Anticommutators of three-fermion operators for the Hubbard model on an infinite decorated chain of five sites per cell

The number of electrons is free. h is the hopping below for each spin, plus U(n↑ − ½)(n↓ − ½) on each site of one cell. H is the sum of h over all shifts of the site numbers by multiples of 5. Enclose the ground-state energy per cell, e₀, for
  (a) the hopping (−2c₁†c₂ − c₁†c₃ − 4c₁†c₆ − 2c₂†c₃ − c₂†c₄ − 4c₂†c₅ − c₂†c₇ − 2c₃†c₄ − 2c₅†c₉ + h.c.), with U = 24
  (b) the hopping (−4c₁†c₂ − c₁†c₃ − c₁†c₆ − c₂†c₃ − c₂†c₄ − c₂†c₅ − 3c₂†c₇ − 3c₃†c₄ − c₅†c₉ + h.c.), with U = 32
  (c) the hopping (−4c₁†c₂ − 4c₁†c₃ − c₁†c₆ − 4c₂†c₃ − 4c₂†c₄ − 4c₂†c₅ − c₂†c₇ − 2c₃†c₄ − 4c₅†c₉ + h.c.), with U = 24, 8, 24, 8, 8 site by site
  (d) the hopping (−4c₁†c₂ − c₁†c₃ − 3c₁†c₆ − c₂†c₃ − 3c₂†c₄ − 3c₂†c₅ − 3c₂†c₇ − c₃†c₄ − 4c₅†c₉ + h.c.), with U = 24

Bounds are rounded outwards (lower ones down, upper ones up). Percentages come from the rounded numbers as printed.

(a) For the annihilator χ of one site and spin, let ζ = 2n − 1 for the opposite spin there. Let η be (U/8)ζχ plus each neighbour's annihilator times a share of that bond's hopping. Then η†η + ηη† is the number r², the sum of the squared coefficients. With A = rχ + η and B = rχ − η, A†A + BB† = 2r(r + K), where K is the site's shares of the bonds plus half its interaction. So K ≥ −r. Take, for one translate of each site,
  at c₆, η = 3ζc₆ − 2c₁ − c₇ − (1/2)c₈ − 2c₁₁, r² = 9 + 4 + 1 + 1/4 + 4 = 73/4
  at c₇, η = 3ζc₇ − (1/2)c₂ − c₆ − c₈ − (1/2)c₉ − 2c₁₀ − (1/2)c₁₂, r² = 9 + 1/4 + 1 + 1 + 1/4 + 4 + 1/4 = 63/4
  at c₃, η = 3ζc₃ − (1/2)c₁ − c₂ − c₄, r² = 9 + 1/4 + 1 + 1 = 45/4
  at c₉, η = 3ζc₉ − c₅ − (1/2)c₇ − c₈, r² = 9 + 1 + 1/4 + 1 = 45/4
  at c₅, η = 3ζc₅ − 2c₂ − c₉, r² = 9 + 4 + 1 = 14
Each bond's two shares add up to its hopping, so H is the sum of the K over sites and spins, and e₀ ≥ −2(√73/2 + 3√7/2 + 3√5/2 + 3√5/2 + √14) = −6√5 − 3√7 − 2√14 − √73 ≥ −37.3810.

For an upper bound, use a product of dimers, between which hopping has mean 0. A dimer with hopping t and repulsions U and U′ has the ground-state energy −√(4t² + (U + U′)²/16), and a lone electron has −U/4. Take the dimers 2–5, 3–4, 6–11, 7–10 and 8–9, repeated every ten sites. Averaging over two cells, e₀ ≤ (−√(64 + 144) − √(16 + 144) − √(64 + 144) − √(64 + 144) − √(16 + 144))/2 = −4√10 − 6√13 ≤ −34.2824.

Hence −37.3810 ≤ e₀ ≤ −34.2824, a gap of 72% of the trial energy's depth below the level of separate atoms (at −30).

(b) Take, for one translate of each site,
  at c₆, η = 4ζc₆ − (1/2)c₁ − 2c₇ − (1/2)c₈ − (1/2)c₁₁, r² = 16 + 1/4 + 4 + 1/4 + 1/4 = 83/4
  at c₇, η = 4ζc₇ − (3/2)c₂ − 2c₆ − (1/2)c₈ − (1/2)c₉ − (1/2)c₁₀ − (3/2)c₁₂, r² = 16 + 9/4 + 4 + 1/4 + 1/4 + 1/4 + 9/4 = 101/4
  at c₃, η = 4ζc₃ − (1/2)c₁ − (1/2)c₂ − (3/2)c₄, r² = 16 + 1/4 + 1/4 + 9/4 = 75/4
  at c₉, η = 4ζc₉ − (1/2)c₅ − (1/2)c₇ − (3/2)c₈, r² = 16 + 1/4 + 1/4 + 9/4 = 75/4
  at c₅, η = 4ζc₅ − (1/2)c₂ − (1/2)c₉, r² = 16 + 1/4 + 1/4 = 33/2
So e₀ ≥ −2(√83/2 + √101/2 + 5√3/2 + 5√3/2 + √66/2) = −10√3 − √66 − √83 − √101 ≥ −44.6049.

Take the dimers 1–2 and 3–4 in every cell, and one electron on each remaining site. Then e₀ ≤ −√(64 + 256) − √(36 + 256) − 8 = −8 − 8√5 − 2√73 ≤ −42.9765.

Hence −44.6049 ≤ e₀ ≤ −42.9765, a gap of 55% of the trial energy's depth below the level of separate atoms (at −40).

(c) Take, for one translate of each site,
  at c₆, η = 3ζc₆ − (1/2)c₁ − 2c₇ − 2c₈ − (1/2)c₁₁, r² = 9 + 1/4 + 4 + 4 + 1/4 = 35/2
  at c₇, η = ζc₇ − (1/2)c₂ − 2c₆ − 2c₈ − (5/2)c₉ − (5/2)c₁₀ − (1/2)c₁₂, r² = 1 + 1/4 + 4 + 4 + 25/4 + 25/4 + 1/4 = 22
  at c₃, η = 3ζc₃ − 2c₁ − 2c₂ − c₄, r² = 9 + 4 + 4 + 1 = 18
  at c₉, η = ζc₉ − 2c₅ − (3/2)c₇ − c₈, r² = 1 + 4 + 9/4 + 1 = 33/4
  at c₅, η = ζc₅ − (3/2)c₂ − 2c₉, r² = 1 + 9/4 + 4 = 29/4
So e₀ ≥ −2(√70/2 + √22 + 3√2 + √33/2 + √29/2) = −6√2 − 2√22 − √29 − √33 − √70 ≥ −37.3625.

Take the dimers 1–3, 2–4, 5–9, 6–8 and 7–10, repeated every ten sites. Averaging over two cells, e₀ ≤ (−√(64 + 144) − √(64 + 16) − √(64 + 16) − √(64 + 144) − √(64 + 16))/2 = −6√5 − 4√13 ≤ −27.8386.

Hence −37.3625 ≤ e₀ ≤ −27.8386, a gap of 97% of the trial energy's depth below the level of separate atoms (at −18).

(d) Take, for one translate of each site,
  at c₆, η = 3ζc₆ − (3/2)c₁ − 2c₇ − (1/2)c₈ − (3/2)c₁₁, r² = 9 + 9/4 + 4 + 1/4 + 9/4 = 71/4
  at c₇, η = 3ζc₇ − (3/2)c₂ − 2c₆ − (1/2)c₈ − (3/2)c₉ − (3/2)c₁₀ − (3/2)c₁₂, r² = 9 + 9/4 + 4 + 1/4 + 9/4 + 9/4 + 9/4 = 89/4
  at c₃, η = 3ζc₃ − (1/2)c₁ − (1/2)c₂ − (1/2)c₄, r² = 9 + 1/4 + 1/4 + 1/4 = 39/4
  at c₉, η = 3ζc₉ − 2c₅ − (3/2)c₇ − (1/2)c₈, r² = 9 + 4 + 9/4 + 1/4 = 31/2
  at c₅, η = 3ζc₅ − (3/2)c₂ − 2c₉, r² = 9 + 9/4 + 4 = 61/4
So e₀ ≥ −2(√71/2 + √89/2 + √39/2 + √62/2 + √61/2) = −√39 − √61 − √62 − √71 − √89 ≥ −39.7894.

Take the dimers 1–2 and 5–9 in every cell, and one electron on each remaining site. Then e₀ ≤ −√(64 + 144) − √(64 + 144) − 6 = −6 − 8√13 ≤ −34.8444.

Hence −39.7894 ≤ e₀ ≤ −34.8444, a gap of 102% of the trial energy's depth below the level of separate atoms (at −30).